Temple–Kato bounds from the top down for a three-term power-law potential in three dimensions

(a) A particle in three dimensions has H = −∇² + V with V = r² − r/2 − 10/r (ħ²/2m = 1). E₀ < E₁ < … are its levels among radial states. Starting from a crude lower bound on E₂, enclose E₁ and then E₀.
(b) E₀ < E₁ < … are its levels with angular momentum ℓ = 2. The rest is as in (a).

Bounds are rounded outwards (lower ones down, upper ones up), and energy variances are rounded up. Gaps and percentages come from the rounded numbers as printed.

(a) Here ∇²ψ = ψ″ + 2ψ′/r, with weight r².

The Coulomb potential V₀ = −14/r has levels eₙ = −49/(n + 1)². Since
  r(V − V₀ − 4) = r³ − r²/2 − 4r + 4 = (r − 4/3)²(r + 13/6) + 4/27 ≥ 0
min–max gives E₂ ≥ −49/9 + 4 = −13/9.

Write η for a state's mean energy and σ² for its variance. For χ = (r − 2/5)φ with φ = e^(−5r/2), (H + 5)χ = (r³ − 9r²/10 − 21r/20 + 1/2)φ. Averaging over the normalized φ², ⟨rⁿ⁺¹⟩/⟨rⁿ⟩ = (n + 3)/5, so ⟨r⟩ = 3/5, ⟨r²⟩ = 12/25, ⟨r³⟩ = 12/25, ⟨r⁴⟩ = 72/125, ⟨r⁵⟩ = 504/625 and ⟨r⁶⟩ = 4032/3125. Then
  ‖χ‖² = ⟨r² − 4r/5 + 4/25⟩ = 12/25 − 12/25 + 4/25 = 4/25
  (χ, (H + 5)χ) = ⟨r⁴ − 13r³/10 − 69r²/100 + 23r/25 − 1/5⟩ = 72/125 − 78/125 − 207/625 + 69/125 − 1/5 = −17/625
  ‖(H + 5)χ‖² = ⟨r⁶ − 9r⁵/5 − 129r⁴/100 + 289r³/100 + 81r²/400 − 21r/20 + 1/4⟩ = 4032/3125 − 4536/3125 − 2322/3125 + 867/625 + 243/2500 − 63/100 + 1/4 = 2501/12500
so η₁ = −5 + (−17/625)/(4/25) = −517/100 and σ₁² = (2501/12500)/(4/25) − (17/100)² = 1527/1250. As (H − E₁)(H + 13/9) ≥ 0, E₁ ≥ −517/100 − (1527/1250)/(−13/9 + 517/100) > −5.497898.

Now E₁ ≥ −6 serves in Temple's inequality for the lowest level. For ψ = φ = e^(−5r), (H + 25)ψ = (r² − r/2)φ. Averaging over the normalized φ², ⟨rⁿ⁺¹⟩/⟨rⁿ⟩ = (n + 3)/10, so ⟨r⟩ = 3/10, ⟨r²⟩ = 3/25, ⟨r³⟩ = 3/50 and ⟨r⁴⟩ = 9/250. Then
  (ψ, (H + 25)ψ) = ⟨r² − r/2⟩ = 3/25 − 3/20 = −3/100
  ‖(H + 25)ψ‖² = ⟨r⁴ − r³ + r²/4⟩ = 9/250 − 3/50 + 3/100 = 3/500
so η = −25 − 3/100 = −2503/100 and σ² = 3/500 − (3/100)² = 51/10000. Thus E₀ ≥ −2503/100 − (51/10000)/(−6 + 2503/100) > −25.030268.

Since E₀ ≤ −2503/100, also (H + 2503/100)(H − E₁) ≥ 0, and χ gives Kato's E₁ ≤ −517/100 + (1527/1250)/(−517/100 + 2503/100) < −5.108489.

So −25.030268 ≤ E₀ ≤ −25.030000, a gap of 0.0011% of the kinetic energy (25.1). Numerically (uncertified) E₀ ≈ −25.0302450. On the same scale the lower bound misses it by under 0.0001%, and the upper by 0.00098%. The interval −5.497898 ≤ E₁ ≤ −5.108489, around the numerical −5.3600247, is 2.0% of the numerical spacing.

(b) Writing ψ = r²Yf(r), with Y a spherical harmonic, makes f a radial function in 7 dimensions, with ∇²f = f″ + 6f′/r and weight r⁶.

The isotonic potential V₀ = 1521r²/1600 − 126/(25r²) has levels eₙ = (39/40)(4n + 21/5). Since
  r²(V − V₀ + 11/2) = 79r⁴/1600 − r³/2 + 11r²/2 − 10r + 126/25 = (r − 1)²[(79/1600)(r − 9)² + 39r/80 + 817/2080] + (1331/5200)(r − 35/22)² ≥ 0
min–max gives E₂ ≥ 2379/200 − 11/2 = 1279/200 > 19/3.

For χ = (r − 3/2)φ with φ = r e^(−3r), (H − 4)χ = (r³ − 2r² − 49r/4 + 79/2 − 35/r + 9/r²)φ. Averaging over the normalized φ², ⟨rⁿ⁺¹⟩/⟨rⁿ⟩ = (n + 9)/6, so ⟨1/r⁴⟩ = 27/35, ⟨1/r³⟩ = 9/14, ⟨1/r²⟩ = 9/14, ⟨1/r⟩ = 3/4, ⟨r⟩ = 3/2, ⟨r²⟩ = 5/2, ⟨r³⟩ = 55/12, ⟨r⁴⟩ = 55/6, ⟨r⁵⟩ = 715/36 and ⟨r⁶⟩ = 5005/108. Then
  ‖χ‖² = ⟨r² − 3r + 9/4⟩ = 5/2 − 9/2 + 9/4 = 1/4
  (χ, (H − 4)χ) = ⟨r⁴ − 7r³/2 − 37r²/4 + 463r/8 − 377/4 + 123/(2r) − 27/(2r²)⟩ = 55/6 − 385/24 − 185/8 + 1389/16 − 377/4 + 369/8 − 243/28 = 1/112
  ‖(H − 4)χ‖² = ⟨r⁶ − 4r⁵ − 41r⁴/2 + 128r³ − 1247r²/16 − 3239r/4 + 9527/4 − 5971/(2r) + 1936/r² − 630/r³ + 81/r⁴⟩ = 5005/108 − 715/9 − 2255/12 + 1760/3 − 6235/32 − 9717/8 + 9527/4 − 17913/8 + 8712/7 − 405 + 2187/35 = 26053/30240
so η₁ = 4 + (1/112)/(1/4) = 113/28 and σ₁² = (26053/30240)/(1/4) − (1/28)² < 3.45. As (H − E₁)(H − 19/3) ≥ 0, E₁ ≥ 113/28 − 3.45/(19/3 − 113/28) = 68473/27020 > 2.534.

Now E₁ ≥ 5/2 serves in Temple's inequality for the lowest level. For f = (1 + 2r)φ with φ = e^(−3r), (H + 1)f = (2r³ − 33r/2 + 20 − 4/r)φ. Averaging over the normalized φ², ⟨rⁿ⁺¹⟩/⟨rⁿ⟩ = (n + 7)/6, so ⟨1/r²⟩ = 6/5, ⟨1/r⟩ = 1, ⟨r⟩ = 7/6, ⟨r²⟩ = 14/9, ⟨r³⟩ = 7/3, ⟨r⁴⟩ = 35/9 and ⟨r⁶⟩ = 385/27. Then
  ‖f‖² = ⟨4r² + 4r + 1⟩ = 56/9 + 14/3 + 1 = 107/9
  (f, (H + 1)f) = ⟨4r⁴ + 2r³ − 33r² + 47r/2 + 12 − 4/r⟩ = 140/9 + 14/3 − 154/3 + 329/12 + 12 − 4 = 155/36
  ‖(H + 1)f‖² = ⟨4r⁶ − 66r⁴ + 80r³ + 1025r²/4 − 660r + 532 − 160/r + 16/r²⟩ = 1540/27 − 770/3 + 560/3 + 7175/18 − 770 + 532 − 160 + 96/5 = 1849/270
so η = −1 + (155/36)/(107/9) = −273/428 and σ² = (1849/270)/(107/9) − (155/428)² < 0.445. Thus E₀ ≥ −273/428 − 0.445/(5/2 + 273/428) > −0.780.

Since E₀ ≤ −273/428, also (H + 273/428)(H − E₁) ≥ 0, and χ gives Kato's E₁ ≤ 113/28 + 3.45/(113/28 + 273/428) < 4.774.

So −0.780 ≤ E₀ ≤ −0.637, a gap of 2.5% of the kinetic energy (5.82). Numerically (uncertified) E₀ ≈ −0.6839. On the same scale the lower bound misses it by 1.7%, and the upper by 0.81%. The interval 2.534 ≤ E₁ ≤ 4.774, around the numerical 3.8808, is 49% of the numerical spacing.